Orientation of ¹²C¹³⁰Te in 30 kV/cm

Treat ¹²C¹³⁰Te as a rigid linear rotor with B = 12.84 GHz. A static field of 30 kV/cm acts on its dipole of 2.6 D (B3LYP/def2-TZVPPD). The coupling is 0.5034 GHz per D·kV/cm. In units of B, rounded, with constants dropped and nuclear spin ignored,

H = J² − 3.06 cos θ,

where θ is the angle between axis and field. The angular momentum J has projection M = 0 on the field. Bound the lowest energy E in this sector, and its ⟨cos θ⟩. All claims are about this model, not about experiment.

Bounds, including derived ones and the tabulated min U and max U, are rounded outwards (lower ones down, upper ones up). Slacks come from the printed numbers.

Put c = cos θ and write the state's θ dependence as f(c). Then H takes f to −(1 − c²)f″ + 2cf′ + (−3.06c)f. Dropping the derivatives gives E ≥ −3.06, from c = 1. The field-free state f = 1 has ⟨c⟩ = 0 and ⟨c²⟩ = 1/3, so E ≤ 0.000.

For f = exp(∫W dc) the local energy is

U = −3.06c + 2cW − (1 − c²)(W′ + W²),

and Barta's inequalities put E between its least and greatest values on [−1, 1]. The least is concave in W, so finding a good polynomial W is a convex problem.

W = 0.96 gives U = −0.9216 − 1.14c + 0.9216c², with minimum −1.274 at c = 0.62.

W = 1.15 − 0.201c gives U ≈ −1.1215 − 0.2977c + 0.6791c² − 0.4623c³ + 0.0404c⁴, with minima −1.1619 at c = 0.32 and −1.1620 at c = 1.

W = 1.213 − 0.335c + 0.088c² gives U = −1.136369 + 0.00271c + 0.140656c² − 0.40175c³ + 0.317969c⁴ − 0.05896c⁵ + 0.007744c⁶, with minima −1.13638 at c = −0.01 and −1.13693 at c = 0.79.

In the table, Ritz's upper bound uses a polynomial f of one degree more than W. Degree 25 gives E ≤ −1.12761736, which is 1.13 below the field-free state's energy. Slack is the distance from min U up to that bound, relative to 1.13. The moments are those of the dual optimum, an uncertified distribution on the lowest points of U.

degree of W | min U | slack | max U | Ritz | ⟨c⟩ | ⟨c²⟩ | time
0 | −1.28 | 13% | 1.2 | −1.030 | 0.608 | 0.370 | 30 ms
1 | −1.162 | 3.0% | 0.4 | −1.1249 | 0.589 | 0.458 | 40 ms
2 | −1.1370 | 0.83% | −0.21 | −1.127593 | 0.586 | 0.472 | 60 ms
3 | −1.1310 | 0.30% | −0.56 | −1.12761727 | 0.585 | 0.475 | 100 ms
5 | −1.12807 | 0.040% | −0.96 | −1.12761736 | 0.585 | 0.477 | 100 ms
7 | −1.127678 | 0.0054% | −1.092 | −1.12761736 | 0.585 | 0.477 | 200 ms
10 | −1.1276199 | 0.00022% | −1.1253 | −1.12761736 | 0.585 | 0.477 | 400 ms

The state of degree 25 has ⟨c⟩ = 0.585 and ⟨c²⟩ = 0.477. Altogether −1.1276199 ≤ E ≤ −1.12761736, or about −14.48 GHz for ¹²C¹³⁰Te. Ritz's bound is at least as close as Barta's in every row. The constant W = 3.06/2 would make U flat, and the bound exact, if the cos²θ coupling were W² ≈ 2.34 in place of 0.

E is concave in the coupling x = 3.06 of cos θ, with slope −⟨cos θ⟩. Lower bounds on either side (each from its own W), with the Ritz bound at x (rounded up), therefore enclose the slope. W of degree 0 gives E ≥ −0.71 at x = 2.06 and E ≥ −1.91 at 4.06, so (−0.71 + 1.12)/1 ≤ ⟨cos θ⟩ ≤ (−1.12 + 1.91)/1, or 0.41 ≤ ⟨cos θ⟩ ≤ 0.79. W of degree 1 gives E ≥ −0.62 at x = 2.06 and E ≥ −1.78 at 4.06, so (−0.62 + 1.12)/1 ≤ ⟨cos θ⟩ ≤ (−1.12 + 1.78)/1, or 0.50 ≤ ⟨cos θ⟩ ≤ 0.66. W of degree 10 gives E ≥ −1.121777 at x = 3.05 and E ≥ −1.133471 at 3.07, so (−1.121777 + 1.127617)/0.01 ≤ ⟨cos θ⟩ ≤ (−1.127617 + 1.133471)/0.01, or 0.5840 ≤ ⟨cos θ⟩ ≤ 0.5854. The mean dipole of ¹²C¹³⁰Te along the field is between 1.5184 and 1.5221 D.

Gaps and ratios use the printed bounds unless stated. Intermediate decimals and uncertified values are each rounded from full precision. The final lower bound is the table's at degree 10.